Delsarte–Yudin bounds for 32 particles on the sphere S⁵ with the harmonic contact repulsion max(0, 1 − r/1.7)²

N = 32 classical particles lie on the unit sphere in ℝ⁶, and r is the chord between two. The energy E sums max(0, 1 − r/1.7)² over all 496 pairs, and E₀ is its minimum. Particles may coincide.

Bounds are rounded outwards (lower ones down, upper ones up). Gaps and the slack on the trial come from the printed bounds.

Write max(0, 1 − r/1.7)² as f(t), with t = x·y = 1 − r²/2. The zonal polynomials of S⁵ are P₁ = t, P₂ = (6t² − 1)/5, P₃ = (8t³ − 3t)/5, P₄ = (80t⁴ − 48t² + 3)/35, P₅ = (24t⁵ − 20t³ + 3t)/7, … By the addition theorem, each structure factor S_k = 1 + (1/16) Σ_pairs P_k(t) is a sum of squares. For h = Σ c_k P_k,
E = 512 c₀ − 16 h(1) + Σ_pairs (f − h) + 16 Σ_(k≥1) c_k S_k,
so E₀ ≥ 512 c₀ − 16 h(1) if h ≤ f and c₁, c₂, … ≥ 0. Numerically f = 0.0681 + 0.197 P₁ + 0.219 P₂ + 0.124 P₃ + 0.0605 P₄ + 0.0528 P₅ + 0.0368 P₆ + 0.0229 P₇ + 0.0246 P₈ + … No coefficient with 1 ≤ k ≤ 20 is below −10⁻⁵.

Linear programs find h, and interval arithmetic proves h ≤ f. The dual optimum (uncertified) gives a particle w partners at each contact point t, and its first negative S_k shows the least degree worth trying next.
degree | t (w) with w ≥ 0.01 | f(t) | lower bound | next S_k ≤ −0.002 (k ≤ 14) | seconds
1 | −0.032 (31) | 0.024 | 11.8 | S₂ = −5.2 | 0.04
2 | −1 (4), 0.111 (27) | 0, 0.046 | 20.09 | S₃ = −4.7 | 0.04
3 | −0.772 (2.3), −0.32 (13), 0.32 (15.6) | 0, 0.002, 0.099 | 25.0071 | S₈ = −0.098 | 0.03
8 | −0.734 (2.8), −0.318 (12.4), 0.316 (15.8) | 0, 0.002, 0.097 | 25.0098 | – | 0.03

The best of 300 descents has, numerically, 2 kinds of site (16 + 16). Its pairs lie at t = −1 (×8), −0.667 (×32), −0.334 (×8), −0.333 (×176), −0.330 (×8), −0.002 (×32), 0.333 (×176), 0.334 (×8), 0.335 (×48), where f = 0, 0, 0.001537, 0.001563, 0.001648, 0.02792, 0.1028, 0.1031, 0.1034 (at the unrounded t). Its S_k start 0, 3.1×10⁻⁵, 0, 0.51, 0.84, 2.5, 0.52, 0.74. Its verified energy gives 25.0098 ≤ E₀ ≤ 25.0730. Random positions average 33.790, so the correlation energy (the amount that the upper bound saves) is 8.717. Relative to the correlation energy, the gap is 152% at degree 1, 57% at 2, 0.76% at 3 and 0.73% at 8.

A short certificate is exactly
h = 0.064572 + 0.18212 P₁ + 0.18537 P₂ + 0.07135 P₃,
with h ≤ f proved on 22 subintervals. It has h(1) = 0.503412 against f(1) = 1, so E₀ ≥ 25.0062. Its slack on the trial is 0.0668. From unrounded values, the S_k supply 0.1% of that. The table shares out the rest, assigning the trial's pairs to the nearest local minimum of f − h.
t | P₁, P₂, P₃ | f | h | pairs | share of slack
−0.772 | −0.772, 0.515, −0.273 | 0 | −0.000001 | 40 | 58.3%
−0.32 | −0.32, −0.077, 0.14 | 0.001956 | 0.001956 | 224 | 37.7%
0.32 | 0.32, −0.077, −0.14 | 0.098600 | 0.098596 | 232 | 3.9%

The same h gives E₀ ≥ 0.032286N² − 0.251706N for every N.
N | lower | upper
30 | 21.5062 | 21.6002
31 | 23.223 | 23.326
32 | 25.0062 | 25.0730
33 | 26.853 | 26.961
34 | 28.764 | 28.905